Combining N-representability conditions on a budget: 9 electrons in 7 orbitals of the radical [F][AlH] with its F–Al bond stretched to 2.85 Å

The radical AlFH (SMILES [F][AlH]), with its F–Al bond stretched from 1.65 to 2.85 Å. It lies in the xy plane. Bond lengths in Å: Al–H 1.57. We keep 9 electrons in 7 localized ROHF/6-31G orbitals of the doublet, and freeze the other 14. Filled in the mean field: 1 = σ(F–Al), 2 = σ(Al–H), 3 = p(F), 4 = pz(F). Half filled: 5 = sp(Al). Empty: 6 = p(Al), 7 = σ*(Al–H).

H = Σ h_pq E_pq + ½ Σ (pq|rs)(E_pq E_rs − δ_qr E_ps), where E_pq = a_p†a_q + b_p†b_q, and a and b annihilate up and down electrons. Our bounds are for this finite model, defined by these rounded integrals, with h_pq = h_qp, (pq|rs) = (qp|rs) = (rs|pq) and all others zero. Repulsion integrals under 12 were replaced by their mean field. All energies are in millihartree.
h11 = −4393, h22 = −2292, h33 = −4652, h44 = −4651, h55 = −2178, h66 = −2409, h77 = −1748, h12 = −2, h13 = 2, h15 = 550, h16 = −700, h17 = −38, h23 = −2, h25 = 35, h26 = 144, h27 = 25, h35 = −106, h36 = −83, h37 = 165, h56 = 380, h57 = −22, h67 = 26
(11|11) = 707, (11|22) = 175, (11|33) = 693, (11|44) = 693, (11|55) = 235, (11|66) = 311, (11|77) = 191, (22|22) = 498, (22|33) = 149, (22|44) = 149, (22|55) = 286, (22|66) = 273, (22|77) = 435, (33|33) = 869, (33|44) = 784, (33|55) = 207, (33|66) = 282, (33|77) = 165, (44|44) = 870, (44|55) = 207, (44|66) = 282, (44|77) = 164, (55|55) = 362, (55|66) = 286, (55|77) = 291, (66|66) = 311, (66|77) = 267, (77|77) = 415
(13|13) = 41, (14|14) = 41, (15|15) = 43, (16|16) = 74, (25|25) = 43, (26|26) = 27, (27|27) = 97, (34|34) = 43, (56|56) = 40, (57|57) = 47, (67|67) = 20
(11|15) = −119, (11|16) = 151, (11|26) = −27, (11|27) = 14, (11|35) = 18, (11|36) = 14, (11|37) = −27, (11|56) = −81, (11|57) = −16, (22|12) = −20, (22|15) = 28, (22|16) = −33, (22|17) = 27, (22|25) = −65, (22|27) = −68, (22|56) = 21, (22|57) = 78, (33|15) = −130, (33|16) = 167, (33|26) = −23, (33|35) = 26, (33|36) = 20, (33|37) = −40, (33|56) = −77, (33|57) = −14, (44|15) = −130, (44|16) = 167, (44|26) = −22, (44|35) = 23, (44|36) = 18, (44|37) = −35, (44|56) = −77, (44|57) = −13, (55|15) = 31, (55|16) = −19, (55|25) = 30, (55|57) = −19, (55|67) = 12, (66|25) = 17, (66|26) = −13, (66|27) = 28, (66|56) = −15, (77|12) = −14, (77|15) = 29, (77|16) = −30, (77|17) = 21, (77|25) = −50, (77|27) = −73, (77|57) = 59
(12|27) = 15, (13|36) = 14, (14|46) = 14, (15|16) = −52, (15|56) = 13, (16|56) = −14, (17|57) = 14, (25|27) = 48, (25|57) = −30, (26|56) = 20, (26|67) = 18, (27|57) = −37, (56|57) = 13

What is the best lower bound on the energy E of the lowest doublet that we can find, if the conditions that we add to P, Q and G may cost 6000 in all? The variational 2-RDM (two-electron reduced density matrix) lower bound, or bootstrap, is a semidefinite program. Its unknowns are the one- and two-body moments (expectation values), and it minimizes ⟨H⟩ under conditions that the true state meets. The moments that it finds, the minimizer, need not be those of any state. They can be taken real, and averaged over spin rotations and the changes of orbitals' signs that leave H unchanged. For an open shell, averaging over rotations makes the program smaller but the bound weaker. We start with the sum rules ⟨N⟩ = 9, ⟨E_pq N⟩ = 9⟨E_pq⟩ and ⟨S²⟩ = ¾, and with ⟨O†O⟩ ≥ 0 for every O that removes two electrons (the P condition), adds two (Q) or moves one (G).

For orbital 1, say, α1 = a1†a1, β1 = b1†b1, α1′ = 1 − α1, n1 = E11, m1 = 2 − n1, S1 is its spin, and z1, s1 and d1 project on zero, single and double occupation. A configuration lists the number of electrons in each orbital. The upper bound comes from a truncated configuration-interaction (CI) trial state, here CISD (up to two electrons moved from 2222100), at −19133.852. Its main configurations, with their weights rounded down, are 2222100 94.5%, 0222120 1.0%, 1222110 0.93%, 1222200 0.70%, 0222210 0.67%, 2022102 0.65%. We build several such states with the help of full CI, which is affordable here, and pick one with a small error. Full CI also guides the search, by showing how much is left to gain. Numbers are computed in floating point unless they are called proved. Proved bounds are rounded outwards. Unproved energies and gains can be off by 1 in their last digit, as we round them so that they add up. Working uses the printed numbers, an expectation value given without working uses the unrounded moments, and a 0 may be a small number rounded.

P, Q and G give −19142.757, which leaves a gap of 8.905. We show a few of the moments, rounded, in units of 10⁻⁴. We mostly pick ones that differ a lot from the trial state's, or that a test below depends on.
moment | meaning | trial state | minimizer
d7 | σ*(Al–H) doubly occupied | 84 | 152
n6 | electrons in p(Al) | 444 | 798
z2 | σ(Al–H) empty | 99 | 174
n6n7 | electrons in p(Al) times electrons in σ*(Al–H) | 1 | 484
S2·S5 | spin correlation of σ(Al–H) and sp(Al) | −20 | −82
S5·S7 | spin correlation of sp(Al) and σ*(Al–H) | −21 | −94
E61 | an electron from σ(F–Al) to p(Al) | −961 | −1131
Against the trial state, the minimizer changes the terms of H that move no electrons by +21.64. Among the others, it saves most on moving an electron from σ(F–Al) to p(Al) (−5.09), then an electron from σ(Al–H) to σ*(Al–H) (−3.25), then a pair from σ(Al–H) to σ*(Al–H) (−3.22).

Erdahl's T1 condition is ⟨O†O + OO†⟩ ≥ 0 for any sum O of products of three annihilators. The three-body terms cancel. T2 is like T1, but for products of a creator followed by two annihilators. The negative eigenvalues of the whole T1 matrix, over spin orbitals, add up to −2450 in those units, with most weight on products of the orbitals 257 (14%), 127 (10%), 267 (9%) and 157 (7%). Those of T2 add up to −11551, led by 6†27 (6%), 2†26 (5%), 2†25 (4%) and 7†57 (3%).

To find the numbered tests, we scan thousands of simple inequalities at the minimizer, and pick a few that it breaks, favouring short ones with a large estimated gain.

(1) Let T = S2 + S5 + S7, the spin of σ(Al–H), sp(Al) and σ*(Al–H), and X = s5 − s2 − s7. If just 5 is singly occupied, X = 1 and a spin is left over, so T² ≥ ¾. Otherwise X ≤ 0. So T² ≥ ¾X.
⟨T² − ¾X⟩ = ⟨(3/2) s2 + (3/2) s7 + 2 S2·S5 + 2 S2·S7 + 2 S5·S7⟩ = (3/2)(34) + (3/2)(36) + 2(−82) + 2(7) + 2(−94) = −233, which is impossible. The trial state gives 159.

(2) X = β2′ + α5 − α2′ takes integer values, so X(X − 1) ≥ 0.
⟨½X(X − 1)⟩ = ⟨α2′ − α2′β2′ − α2′α5 + β2′α5⟩ = 191 − 174 − 107 + 52 = −38, which is impossible. The trial state gives 25.8.

(3) The spin of sp(Al) can couple to σ*(Al–H) only while that holds one electron, and S5·S7 is −¾ in a singlet and ¼ in a triplet. So S5·S7 ≥ −¾ s7.
⟨¾ s7 + S5·S7⟩ = ¾(36) + (−94) = −67, which is impossible. The trial state gives 31. Mixing in 67/98 ≈ 68% of the trial state would repair it, so alone it can close at most that much of the gap.

(4) The spin of σ*(Al–H) can't pair fully with p(F) and sp(Al) at once. They have spin j ≤ 1, and its product with a spin ½ is at least −(j + 1)/2. So S7·(S3 + S5) ≥ −s7.
⟨s7 + S3·S7 + S5·S7⟩ = 36 + (−1) + (−94) = −59, which is impossible. The trial state gives 48.

T2′ extends T2 by letting each of its two squares add its own single annihilators, on any of the same orbitals, to O. Braces limit O to some orbitals. Three sets in braces give the orbitals for each of O's three factors. Doublet or quartet limits O to that spin. We can ask that a few orbitals have a positive reduced density matrix, with only the electron numbers and spins that the other orbitals can complete. Its higher moments are new unknowns, shared with any other condition on those orbitals.
A condition's cost is its number of Lagrange multipliers: one for an equation or inequality, and r(r + 1)/2 for each spin block with r rows, which makes 3724 for P, Q and G. Its least eigenvalue is that of its matrix at the current minimizer, in the moments' units, with a row for each distinct product of operators. Its gain is the rise in the bound when we add it and solve again. A density matrix has a row for each allowed state. Higher moments are chosen to make the least eigenvalue as large as possible, even where kept conditions share them.
These are the candidates, each tried on its own. Some come from the tests. The others are of types drawn at random, with any orbitals picked from many choices for a large estimated gain, at this minimizer or at the one with another candidate added.
condition | cost | least eigenvalue | gain
(a) (3) alone | 1 | – | 0.165
(b) density matrix of {2,5} | 15 | −12 | 0.324
(c) doublet T1 on {1,2,5}{2,6,7}{2,5,6,7} | 561 | −128 | 4.306
(d) density matrix of {2,5,6,7} | 847 | −4.5 | 6.311
(e) quartet T2 on {1,2,5,6}†{1,3,5,6,7}{2,3,5,6,7} | 1830 | −108 | 3.114
(f) T2 on {1,2,5,6}†{1,5,6}{2,5,6} | 1896 | −182 | 2.354
(g) T2′ on {1,2,5,6} | 2928 | −238 | 2.780
(h) T2 on {1,2,5,6,7}†{2,5,7}{2,5,6,7} | 3315 | −126 | 4.580

Do the gains add? We try some pairs.
conditions | cost | sum of their gains | gain together
(a) and (b) | 16 | 0.489 | 0.551
(a) and (c) | 562 | 4.471 | 4.306
(a) and (d) | 848 | 6.476 | 6.311
(a) and (e) | 1831 | 3.279 | 3.208
(a) and (h) | 3316 | 4.745 | 4.580
(b) and (c) | 576 | 4.630 | 4.314
(b) and (d) | 862 | 6.635 | 6.311
(b) and (h) | 3330 | 4.904 | 4.580
(c) and (d) | 1408 | 10.617 | 6.620
(c) and (f) | 2457 | 6.660 | 4.740
(d) and (g) | 3775 | 9.091 | 6.770
(d) and (h) | 4162 | 10.891 | 6.352
Of these pairs, (d) and (h) overlap most, by 4.539. (a) and (b) help each other most, by 0.062.

These are all the combinations that fit the budget and leave no room for another candidate.
conditions | cost | sum of their gains | gain together
(a), (b), (c), (d), (e) and (f) | 5150 | 16.574 | 6.813
(a), (b), (c), (d) and (g) | 4352 | 13.886 | 6.932
(a), (b), (c), (d) and (h) | 4739 | 15.686 | 6.628
(a), (b), (c), (e) and (g) | 5335 | 10.689 | 5.334
(a), (b), (c), (e) and (h) | 5722 | 12.489 | 5.689
(a), (b), (c), (f) and (g) | 5401 | 9.929 | 4.908
(a), (b), (c), (f) and (h) | 5788 | 11.729 | 5.587
(a), (b), (d), (e) and (g) | 5621 | 12.694 | 6.800
(a), (b), (d), (f) and (g) | 5687 | 11.934 | 6.770
(a), (d), (e) and (h) | 5993 | 14.170 | 6.631
We keep (a), (b), (c), (d) and (g). Adding up the separate gains would have chosen (a), (b), (c), (d), (e) and (f), and lost 0.119.

The gap is now 1.973. What is still wrong with the minimizer?
moment | meaning | trial state | minimizer
m1 | holes in σ(F–Al) | 532 | 666
m3 | holes in p(F) | 11 | 60
n6 | electrons in p(Al) | 444 | 584
E61 | an electron from σ(F–Al) to p(Al) | −961 | −1060
E61² | a pair from σ(F–Al) to p(Al) | −2027 | −2198
Against the trial state, the minimizer changes the terms of H that move no electrons by +8.79. Among the others, it saves most on moving an electron from σ(F–Al) to p(Al) (−2.71), then a pair from σ(F–Al) to p(Al) (−1.27), then a pair from σ(Al–H) to σ*(Al–H) (−0.91).

The negative eigenvalues of T1 add up to −150, led by 156 (13%), 166 (13%), 237 (9%) and 366 (7%). Those of T2 add up to −489, led by 1†15 (5%), 6†56 (4%), 5†16 (4%) and 1†16 (4%).

Leaving out each addition in turn would lose 0.000, 0.000, 0.162, 2.024 and 0.312. So the density matrix of {2,5}, for one, could now be dropped. For comparison, P, Q and G would leave 3.355 with all of T1 at a cost of 6958, or 1.165 with all of T2′ at a cost of 74781.

For the member of the multiplet with Sz = S, which S₊ annihilates, instead of the average over rotations, P, Q and G alone would cost 10675 and leave an energy gap of 3.944.

For the conditions that we kept, the Lagrange multipliers write H as a constant plus terms with nonnegative expectation values (a sum-of-squares certificate, too long to print). Rounding them and the trial state, checking in exact arithmetic and rounding the result outwards proves −19135.825 ≤ E ≤ −19133.851.
Evaluating the certificate in the trial state shows where the remaining gap is, rounded so as to add up: 0.232 in P, 0.505 in Q, 0.414 in G, 0.153 in doublet T1 on {1,2,5}{2,6,7}{2,5,6,7}, 0.484 in the density matrix of {2,5,6,7} and 0.185 in T2′ on {1,2,5,6}. The other conditions have under 0.001 each. Full CI gives −19134.841, so 0.989 of the gap is the trial state's own error.